Glauber dynamics of a lattice gas on the tetragonal lattice

Every site of the tetragonal lattice (each site has 4 in-plane bonds and 2 interlayer bonds) has a particle (●) or none (○). A configuration's weight has a factor 1/3 per in-plane bond with both ends occupied and 3/2 per interlayer bond with both ends occupied. At rate 1 each site is redrawn given the rest. Bound the generator's least nonzero decay rate Δ, for all large periodic systems whose sides are multiples of 6 cells.

All bounds and ranges are rounded outwards (lower limits down, upper ones up). The percentage width comes from the printed bounds.

Dobrushin's bound. A one-site difference between two coupled copies heals at rate 1. It spreads to a neighbour no faster than its influence, the total variation by which it changes that neighbour's law. So Δ ≥ 1 − Σ influence. Throughout, outside neighbours are treated as independent, even if shared or adjacent, which only adds cases. A site's law, as one neighbour (the partner) changes, with one row for each value of its odds:
other neighbours | odds ●:○ without the partner | P(●) if the partner is ●, ○ | influence
in-plane bond (largest only):
in-plane ●●○, interlayer ●● | 1:4 | 1/13, 1/5 | 8/65
in-plane ●●○, interlayer ●○ | 1:6 | 1/19, 1/7 | 12/133
in-plane ●○○, interlayer ●● | 3:4 | 1/5, 3/7 | 8/35
in-plane ●○○, interlayer ●○ | 1:2 | 1/7, 1/3 | 4/21
in-plane ●○○, interlayer ○○ | 1:3 | 1/10, 1/4 | 3/20
in-plane ○○○, interlayer ●● | 9:4 | 3/7, 9/13 | 24/91
in-plane ○○○, interlayer ●○ | 3:2 | 1/3, 3/5 | 4/15
in-plane ○○○, interlayer ○○ | 1:1 | 1/4, 1/2 | 1/4
interlayer bond (largest only):
in-plane ●●●○, interlayer ● | 1:18 | 1/13, 1/19 | 6/247
in-plane ●●●○, interlayer ○ | 1:27 | 1/19, 1/28 | 9/532
in-plane ●●○○, interlayer ● | 1:6 | 1/5, 1/7 | 2/35
in-plane ●●○○, interlayer ○ | 1:9 | 1/7, 1/10 | 3/70
in-plane ●○○○, interlayer ● | 1:2 | 3/7, 1/3 | 2/21
in-plane ●○○○, interlayer ○ | 1:3 | 1/3, 1/4 | 1/12
in-plane ○○○○, interlayer ● | 3:2 | 9/13, 3/5 | 6/65
in-plane ○○○○, interlayer ○ | 1:1 | 3/5, 1/2 | 1/10
Here 1 − (4·4/15 + 2·0.1) is −4/15, so it fails.

Pairs. Minus the generator is a sum H of projectors hₓ = 1 − (conditional average over site x), which commute unless adjacent, so H² ≥ H + Σ{h,h′} over bonds. Also {h,h′} ≥ −c(h + h′), with c the two sites' maximal correlation given the rest. The largest distinct values:
bond | their odds without each other | joint weights | c²
in-plane | 3:2, 3:2 | [[3,6], [6,4]] | 24²/(9·10·9·10) = 16/225
interlayer | 1:1, 1:1 | [[3,2], [2,2]] | 2²/(5·4·5·4) = 1/100
So the largest c on each bond equals the largest influence, and this gains nothing on Dobrushin.

The coefficient of h may depend on the other sites, which h leaves alone. An exact check shows {h,h′} + ah + a′h′ ≥ 0 with these a, listed by the site's odds without its partner, for partner ●, ○:
interlayer bond: 1:54 → −0.0771, 0.219; 1:81 → −0.0708, 0.1936; 3:2 → 0.0635, 0.1461; 1:18 → −0.0354, 0.1399; 1:27 → −0.0471, 0.1537; 1:6 → 0.0279, 0.0665; 1:9 → 0.0198, 0.0497; 1:2 → 0.0598, 0.1194; 1:3 → 0.0442, 0.1031; 1:1 → 0.0645, 0.146
in-plane bond: 1:12 → 0.2831, 0.0431; 1:18 → 0.2074, 0.0312; 1:27 → 0.1477, 0.022; 3:4 → 0.3584, 0.186; 9:4 → 0.3004, 0.2127; 3:2 → 0.3566, 0.1918; 1:4 → 0.3352, 0.1027; 1:6 → 0.2847, 0.0783; 1:9 → 0.2162, 0.0583; 1:2 → 0.3675, 0.1526; 1:3 → 0.381, 0.1193; 1:1 → 0.414, 0.1715
Over its bonds, a site's a add up, for example, to −2·0.0771 + 4·0.2831 = 0.9782 amid in-plane ●●●●, interlayer ●●; 2·0.0279 + 2·0.3584 + 2·0.1027 = 0.978 amid in-plane ●●○○, interlayer ●●; 0.0665 + 0.0198 + 2·0.0783 + 2·0.3675 = 0.9779 amid in-plane ●●○○, interlayer ●○; 2·0.0598 + 3·0.186 + 0.3004 = 0.978 amid in-plane ●○○○, interlayer ●●; 0.1194 + 0.0442 + 0.3566 + 3·0.1526 = 0.978 amid in-plane ●○○○, interlayer ●○; 2·0.1031 + 3·0.1193 + 0.414 = 0.9781 amid in-plane ●○○○, interlayer ○○; 0.1461 + 0.0645 + 4·0.1918 = 0.9778 amid in-plane ○○○○, interlayer ●○; 2·0.146 + 4·0.1715 = 0.978 amid in-plane ○○○○, interlayer ○○. The largest possible sum is 0.9782, so Δ ≥ 0.0218.

Clusters. A semidefinite program shares the products in H² among the bonds and the connected sets of k sites, so that each set's Σb{h,h′} + Σah is ≥ 0 for every boundary. Then Δ ≥ 1 − Σa, summed over the sets that contain a site.
k | shapes | boundary cases | Δ ≥ (each a constant) | Δ ≥ (each a depends on the neighbours) | unknowns in the latter | seconds
2 | 2 | 133 | fails (≈ −0.27) | 0.0222 | 44 | 0.1
3 | 3 | 2070 | fails (≈ −0.22) | 0.0482 | 213 | 6
Without the positive products of non-neighbours, k = 3 gives 0.0356.

Upper bound. Δ ≤ ⟨H²⟩/⟨H⟩ for any test function. Take Σεₓuₓ, with u = 1, 0 on ●, ○ and ε changing sign across in-plane bonds only. With dₓ = hₓuₓ, the ratio is 1 + 2Σ_bonds Re(ε*ε′)⟨dd′⟩/Σ_sites |ε|²⟨d²⟩. Each average lies between its extremes over all boundary conditions of a surrounding patch:
patch | ⟨d²⟩ | ⟨dd′⟩ in-plane | ⟨dd′⟩ interlayer | Δ ≤
12 sites (0.05 s) | 0.073 to 0.239 | 0.0107 to 0.0543 | −0.0237 to −0.0027 | 0.799
14 sites (0.06 s) | 0.077 to 0.236 | 0.0115 to 0.0542 | −0.0234 to −0.0028 | 0.782
20 sites (1 s) | 0.093 to 0.228 | 0.0139 to 0.053 | −0.0224 to −0.0033 | 0.728
Per cell, the last is 1 + (−4·0.0139 − 2·0.0033)/(0.228). So 0.0482 ≤ Δ ≤ 0.728, a width of 93% of the upper bound.